The cost of spin 21 in Ba¹²⁺

In atomic units and in the continuum, 44 electrons around a fixed charge 56 have H = Σ (pᵢ²/2 − 56/rᵢ) + Σ 1/rᵢⱼ, with 946 pairs. E is the lowest energy, and E′ the lowest with 43 spins up and 1 down (total spin at least 21). Bound Δ = E′ − E.

Final and intermediate bounds are rounded outwards (lower ones down, upper ones up), with their coefficients rounded in the safe direction. Percentages come from the printed numbers.

1. Bare shells. Each spin has n² places at −1568/n². Freely filled, the shells hold 2, 8, 18, 16. At spin 21 they hold 1, 4, 9, 16, 13 up and 1 down. Without repulsion,
E ≥ −1568·(2 + 8/4 + 18/9 + 16/16) = −10976,
E′ ≥ −1568·(2 + 4/4 + 9/9 + 16/16 + 13/25) ≥ −8656.

2. Screened shells. Let v = δ/(e^(δr) − 1). Lowering the centrifugal 1/r² to v² + δv makes −56v solvable (Eckart), with levels −(56/n − nδ/2)²/2 for all ℓ < n. Once n²δ ≥ 112 a level counts as 0, which is higher. The two fillings give at least
S = −(56 − δ/2)² − 4(28 − δ)² − 9(56/3 − 3δ/2)² − 8(14 − 2δ)² = −10976 + 1232δ − 113δ²/2;
S′ = −(56 − δ/2)² − 2(28 − δ)² − (9/2)(56/3 − 3δ/2)² − 8(14 − 2δ)² = −7840 + 868δ − 355δ²/8, if δ ≥ 4.48, which unbinds n = 5 and leaves 13 of the 44 at zero energy.
A cloud with potential Q(1/r − v) turns p²/2 − 56/r into Q/56 of the screened operator plus 1 − Q/56 of the bare one, and each is filled separately.

3. Onsager's inequality. The kernel (1 − e^(−μr))/r < 1/r is positive definite, and completing its square about a potential u(r)/r with u(0) = 0 gives Σ 1/rᵢⱼ ≥ Σ u(rᵢ)/rᵢ − ½∫(u′² + u″²/μ²)dr − 22μ. For u = Q(1 − rv) the integral term is Q²(δ + δ³/(5μ²))(15 − π²)/36, and (15 − π²)/36 < 1/7. Here and below, the rows show each energy's best Q from a scan of integers, and one other.
Q = 44, μ = 1.7δ: E ≥ (11/14)S − (3/14)·10976 − (1936/7 + 1936/(35·1.7²) + 44·1.7/2)δ ≥ −10976 + 634.8δ − 44.40δ², at least −8708 for δ = 7.1.
Q = 51, μ = 1.9δ: E ≥ (51/56)S − (5/56)·10976 − (2601/7 + 2601/(35·1.9²) + 44·1.9/2)δ ≥ −10976 + 688.0δ − 51.46δ², at least −8677 for δ = 6.7.
Q = 44, μ = 1.7δ: E′ ≥ (11/14)S′ − (3/14)·8656 − (1936/7 + 1936/(35·1.7²) + 44·1.7/2)δ ≥ −8015 + 348.8δ − 34.87δ², at least −7143 for δ = 5.
Q = 51, μ = 1.9δ: E′ ≥ (51/56)S′ − (5/56)·8656 − (2601/7 + 2601/(35·1.9²) + 44·1.9/2)δ ≥ −7913 + 356.5δ − 40.42δ², at least −7128 for δ = 4.5.

4. Trial states. For this bound, take the fillings 1s² 2p⁶ 2s² 3d¹⁰ 3s² 3p⁶ 4f¹⁴ 4s² and 1s² 2p³ 2s¹ 3d⁵ 3s¹ 3p³ 4f⁷ 4s¹ 4p³ 4d⁵ 5g⁹ 5s¹ 5p³, which needn't be the atom's own. Average over determinants and drop exchange. By Newton's theorem each pair repels by at most ⟨1/r⟩ of its later member, so each subshell sees a point charge Z* and can be hydrogenic. Within a nodeless one there is a further factor 1 − C(4n, 2n)/16ⁿ, at most 5/8 for 1s, 0.73 for 2p, 0.78 for 3d, 0.81 for 4f and 0.83 for 5g. Some combination of hydrogenic 2p, 3p, 4p and 5p is orthogonal to the 2p, 3p and 4p already chosen, and serves as 5p with energy at most −Z*²/50; likewise for 2s, 3s, 3p, 4s, 4p, 4d and 5s.
1s²: Z* = 56 − 5/16 = 55.6875, energy −2·55.6875²/2 ≤ −3101
2p⁶: Z* = 56 − 2 − 2.5·0.73 = 52.175, energy −6·52.175²/8 ≤ −2041
2s²: Z* = 56 − 8 − 0.5 = 47.5, energy −2·47.5²/8 ≤ −564
3d¹⁰: Z* = 56 − 10 − 4.5·0.78 = 42.49, energy −10·42.49²/18 ≤ −1003
3s²: Z* = 56 − 20 − 0.5 = 35.5, energy −2·35.5²/18 ≤ −140
3p⁶: Z* = 56 − 22 − 2.5 = 31.5, energy −6·31.5²/18 ≤ −330
4f¹⁴: Z* = 56 − 28 − 6.5·0.81 = 22.735, energy −14·22.735²/32 ≤ −226
4s²: Z* = 56 − 42 − 0.5 = 13.5, energy −2·13.5²/32 ≤ −11
The sum gives E ≤ −7416.
1s²: Z* = 56 − 5/16 = 55.6875, energy −2·55.6875²/2 ≤ −3101
2p³ (3↑, 0↓): Z* = 56 − 2 − 0.73 = 53.27, energy −3·53.27²/8 ≤ −1064
2s¹ (1↑, 0↓): Z* = 56 − 5 = 51, energy −51²/8 ≤ −325
3d⁵ (5↑, 0↓): Z* = 56 − 6 − 2·0.78 = 48.44, energy −5·48.44²/18 ≤ −651
3s¹ (1↑, 0↓): Z* = 56 − 11 = 45, energy −45²/18 ≤ −112
3p³ (3↑, 0↓): Z* = 56 − 12 − 1 = 43, energy −3·43²/18 ≤ −308
4f⁷ (7↑, 0↓): Z* = 56 − 15 − 3·0.81 = 38.57, energy −7·38.57²/32 ≤ −325
4s¹ (1↑, 0↓): Z* = 56 − 22 = 34, energy −34²/32 ≤ −36
4p³ (3↑, 0↓): Z* = 56 − 23 − 1 = 32, energy −3·32²/32 = −96
4d⁵ (5↑, 0↓): Z* = 56 − 26 − 2 = 28, energy −5·28²/32 ≤ −122
5g⁹ (9↑, 0↓): Z* = 56 − 31 − 4·0.83 = 21.68, energy −9·21.68²/50 ≤ −84
5s¹ (1↑, 0↓): Z* = 56 − 40 = 16, energy −16²/50 ≤ −5.1
5p³ (3↑, 0↓): Z* = 56 − 41 − 1 = 14, energy −3·14²/50 ≤ −11
The sum is −6240.1, and rounding up, E′ ≤ −6240.

Result: Δ ≥ 7416 − 7128 = 288 and Δ ≤ 8677 − 6240 = 2437. So the ground state of Ba¹²⁺ has spin at most 20. The bare shells alone give Δ ≥ −1240, so the proof needs the screening. The interval from 288 to 2437 is 92.6% as wide as the bare value of Δ, which step 1 puts at 10976 − 8656 = 2320. A numerical mean field gives −7840 and −6539, so Δ ≈ 1301 (uncertified).

Second case. The cost of spin 21 in Ho²³⁺. 44 electrons around a fixed charge 67 have H = Σ (pᵢ²/2 − 67/rᵢ) + Σ 1/rᵢⱼ, with 946 pairs.

1. Bare shells. Each spin has n² places at −4489/(2n²). Freely filled, the shells hold 2, 8, 18, 16. At spin 21 they hold 1, 4, 9, 16, 13 up and 1 down. Without repulsion,
E ≥ −(4489/2)·(2 + 8/4 + 18/9 + 16/16) = −31423/2 ≥ −15712,
E′ ≥ −(4489/2)·(2 + 4/4 + 9/9 + 16/16 + 13/25) ≥ −12390.

2. Screened shells. The two fillings give at least
S = −(67 − δ/2)² − 4(67/2 − δ)² − 9(67/3 − 3δ/2)² − 8(67/4 − 2δ)² = −31423/2 + 1474δ − 113δ²/2;
S′ = −(67 − δ/2)² − 2(67/2 − δ)² − (9/2)(67/3 − 3δ/2)² − 8(67/4 − 2δ)² = −22445/2 + 2077δ/2 − 355δ²/8, if δ ≥ 5.36, which unbinds n = 5 and leaves 13 of the 44 at zero energy.

3. Onsager's inequality. The kernel (1 − e^(−μr))/r < 1/r is positive definite, and completing its square about a potential u(r)/r with u(0) = 0 gives Σ 1/rᵢⱼ ≥ Σ u(rᵢ)/rᵢ − ½∫(u′² + u″²/μ²)dr − 22μ.
Q = 44, μ = 1.7δ: E ≥ (44/67)S − (23/67)·15712 − (1936/7 + 1936/(35·1.7²) + 44·1.7/2)δ ≥ −15712 + 634.8δ − 37.11δ², at least −12998 for δ = 8.6.
Q = 51, μ = 1.9δ: E ≥ (51/67)S − (16/67)·15712 − (2601/7 + 2601/(35·1.9²) + 44·1.9/2)δ ≥ −15712 + 688.0δ − 43.01δ², at least −12961 for δ = 8.
Q = 44, μ = 1.7δ: E′ ≥ (44/67)S′ − (23/67)·12390 − (1936/7 + 1936/(35·1.7²) + 44·1.7/2)δ ≥ −11624 + 348.8δ − 29.15δ², at least −10581 for δ = 6.
Q = 50, μ = 1.9δ: E′ ≥ (50/67)S′ − (17/67)·12390 − (2500/7 + 2500/(35·1.9²) + 44·1.9/2)δ ≥ −11519 + 356.2δ − 33.12δ², at least −10562 for δ = 5.4.

4. Trial states.
1s²: Z* = 67 − 5/16 = 66.6875, energy −2·66.6875²/2 ≤ −4447
2p⁶: Z* = 67 − 2 − 2.5·0.73 = 63.175, energy −6·63.175²/8 ≤ −2993
2s²: Z* = 67 − 8 − 0.5 = 58.5, energy −2·58.5²/8 ≤ −855
3d¹⁰: Z* = 67 − 10 − 4.5·0.78 = 53.49, energy −10·53.49²/18 ≤ −1589
3s²: Z* = 67 − 20 − 0.5 = 46.5, energy −2·46.5²/18 ≤ −240
3p⁶: Z* = 67 − 22 − 2.5 = 42.5, energy −6·42.5²/18 ≤ −602
4f¹⁴: Z* = 67 − 28 − 6.5·0.81 = 33.735, energy −14·33.735²/32 ≤ −497
4s²: Z* = 67 − 42 − 0.5 = 24.5, energy −2·24.5²/32 ≤ −37
The sum gives E ≤ −11260.
1s²: Z* = 67 − 5/16 = 66.6875, energy −2·66.6875²/2 ≤ −4447
2p³ (3↑, 0↓): Z* = 67 − 2 − 0.73 = 64.27, energy −3·64.27²/8 ≤ −1548
2s¹ (1↑, 0↓): Z* = 67 − 5 = 62, energy −62²/8 ≤ −480
3d⁵ (5↑, 0↓): Z* = 67 − 6 − 2·0.78 = 59.44, energy −5·59.44²/18 ≤ −981
3s¹ (1↑, 0↓): Z* = 67 − 11 = 56, energy −56²/18 ≤ −174
3p³ (3↑, 0↓): Z* = 67 − 12 − 1 = 54, energy −3·54²/18 = −486
4f⁷ (7↑, 0↓): Z* = 67 − 15 − 3·0.81 = 49.57, energy −7·49.57²/32 ≤ −537
4s¹ (1↑, 0↓): Z* = 67 − 22 = 45, energy −45²/32 ≤ −63
4p³ (3↑, 0↓): Z* = 67 − 23 − 1 = 43, energy −3·43²/32 ≤ −173
4d⁵ (5↑, 0↓): Z* = 67 − 26 − 2 = 39, energy −5·39²/32 ≤ −237
5g⁹ (9↑, 0↓): Z* = 67 − 31 − 4·0.83 = 32.68, energy −9·32.68²/50 ≤ −192
5s¹ (1↑, 0↓): Z* = 67 − 40 = 27, energy −27²/50 ≤ −14
5p³ (3↑, 0↓): Z* = 67 − 41 − 1 = 25, energy −3·25²/50 ≤ −37
The sum gives E′ ≤ −9369.

Result: Δ ≥ 11260 − 10562 = 698 and Δ ≤ 12961 − 9369 = 3592. So the ground state of Ho²³⁺ has spin at most 20. The bare shells alone give Δ ≥ −1130, so the proof needs the screening. The interval from 698 to 3592 is 87.1% as wide as the bare value of Δ, which step 1 puts at 15712 − 12390 = 3322. A numerical mean field gives −11846 and −9781, so Δ ≈ 2065 (uncertified).